Bosons with frustrated hopping on the Cairo pentagonal lattice at filling 1

Each site of the infinite Cairo pentagonal lattice holds any number of bosons, n = b†b. An A site (1/3 of all) has 4 AB bonds, and a B site has 2 AB bonds and 1 BB bond.
H = Σ_AB K_ij + Σ_BB K_ij + Σ u_i, with K_ij = b_i†b_j + h.c. and u = 3n(n − 1).
Bound e, the lowest energy per site at mean density ⟨n⟩ = 1.

Bounds and percentage ranges are rounded outwards (lower ends down, upper ends up). Gaps and other percentages come from the printed numbers.

Anderson's bound writes H as a sum of overlapping cluster Hamiltonians h, each at least its lowest level. A chemical potential handles the density: replacing u by v = u − n shifts e by −1. Each h conserves N = Σ n, so small N can be diagonalized (levels at or near the minimum are rounded down, to certified floors). For the tail of large N, h is bounded by a sum of one-site floors, since ±K_ij ≤ n_i + n_j.
An AB bond, from A to B, has h = K₁₂ + ¼v₁ + (1/3)v₂. On |0, 2⟩, |1, 1⟩, |2, 0⟩ it is [4/3, √2, 0; √2, −7/12, √2; 0, √2, 1]. For N = 0…3 the lowest levels are 0, −1.293, −1.8941, −1.646. For whole n the floor is 0.75n² − 2n ≥ 0.7n − 2.4 on A and n² − (7/3)n ≥ 0.7n − 31/15 on B, so h ≥ 0.7N − 67/15, which is at least −1.6667 from N = 4 on.
A BB bond has h = K₁₂ + (1/3)(v₁ + v₂). On |0, 2⟩, |1, 1⟩, |2, 0⟩ it is [4/3, √2, 0; √2, −2/3, √2; 0, √2, 4/3]. For N = 0…3 the lowest levels are 0, −1.333, −1.9028, −1.464. For whole n the floor is n² − (7/3)n ≥ 0.7n − 31/15 on each end, so h ≥ 0.7N − 62/15, which is at least −1.3334 from N = 4 on.
So e ≥ 1 + 4/3 × (−1.8941) + 1/3 × (−1.9028) ≥ −2.160.

For the star of bonds around an A site, let h be 0.83u − 0.67n at the centre, plus the mean of 0.84u + 0.1n + 2.84K over its 4 AB neighbours. For N = 0…9 the lowest levels are 0, −1.784, −2.657, −3.204, −3.482, −3.4845, −3.171, −2.549, −1.634, −0.43. For whole n the floor is 2.49n² − 6n ≥ 1.8n − 5.64 on the centre and 0.63n² − 1.315n ≥ 1.8n − 3.71 on each of 4 tips, so h ≥ 1.8N − 20.48, which is at least −2.48 from N = 10 on.
For the star of bonds around a B site, let h be 0.44u − 0.58n at the centre, plus the mean of 0.085u + 0.005n + 0.58K over its 2 AB neighbours, plus 0.14u − 0.13n + 0.5K for its BB neighbour. For N = 0…9 the lowest levels are 0, −1.024, −1.471, −1.71, −1.8253, −1.821, −1.704, −1.475, −1.137, −0.69. For whole n the floor is 1.32n² − 2.98n ≥ 0.45n − 2.11 on the centre, 0.1275n² − 0.415n ≥ 0.45n − 1.4475 on each of 2 tips and 0.42n² − 1.05n ≥ 0.45n − 1.32 on one tip, so h ≥ 0.45N − 6.325, which is at least −1.825 from N = 10 on.
The stars add up to H with u replaced by u − 0.66n, so e ≥ 0.66 + 1/3 × (−3.4845) + 2/3 × (−1.8253) ≥ −1.719.

Trial states bound e from above. The best Gutzwiller product of one-site states that was found has probabilities P(0), P(1), … ≈ 0.176, 0.639, 0.175, 0.010, <0.001, … with |⟨b⟩| = 0.88 on A, and 0.178, 0.662, 0.153, 0.007, <0.001, … with |⟨b⟩| = 0.85 on B; its phases are optimized over a 12-site cell. From its unrounded amplitudes, on-site energy 1.114 and hopping −1.904 give e ≤ −0.790. Products of clusters of 2 sites, holding 1/4 of the AB bonds and 1/2 of the BB bonds, give −0.826. Those of 4 sites, holding 3/8 of the AB bonds and 3/4 of the BB bonds, give −0.848.

In the table, a cluster's bonds first have equal weights within a class, each with its share of its ends. Then each u, n and bond gets its own weight. The chemical potential is optimized for every entry. Sectors up to the listed N (lower for a row's smaller clusters) are certified one by one. Gaps from the reweighted bounds to −0.848 are relative to T = 1.89, the size of the hopping energy in the cluster product.
clusters | sites | N ≤ | states in the largest sector | e ≥ (equal) | e ≥ (reweighted) | gap | seconds
bonds | 2, 2 | 24 | 25 | −2.158 | −2.156 | 69% | 0.4
pairs of adjacent bonds of one class + BB bonds | 3, 3, 2 | 7 | 36 | −1.958 | −1.929 | 57% | 0.3
stars | 5, 4 | 12 | 1820 | −1.735 | −1.719 | 46% | 6
pentagons | 5 | 12 | 1820 | −1.358 | −1.357 | 27% | 4

For the pentagons, leaving the weights of n, of u or of the bonds unoptimized gives −1.358, −1.358 or −1.358. With all weights free, also making equivalent sites agree on every P(n) up to n = 4 adds nothing visible. At the reweighted optimum (−1.357) the 5-site cluster has N = 5 (other N have weight 0.01). Thus −1.357 ≤ e ≤ −0.848, and the Gutzwiller bound is too high by 3.0% to 30% of T.

With the hopping scaled by s, using reweighted pentagons:
s | e ≥ | Gutzwiller e ≤ | its largest |⟨b⟩|
1/4 | −0.114 | 0.000 | 0
1/2 | −0.423 | −0.040 | 0.57
3/4 | −0.855 | −0.350 | 0.81
5/4 | −1.903 | −1.290 | 0.92
3/2 | −2.478 | −1.824 | 0.95
2 | −3.685 | −2.951 | 0.98
As e is concave in s, the true hopping energy at s = 1 is at least (−3.685 + 0.848)/1 = −2.837 and at most (−0.848 + 0.114)/0.75 < −0.978.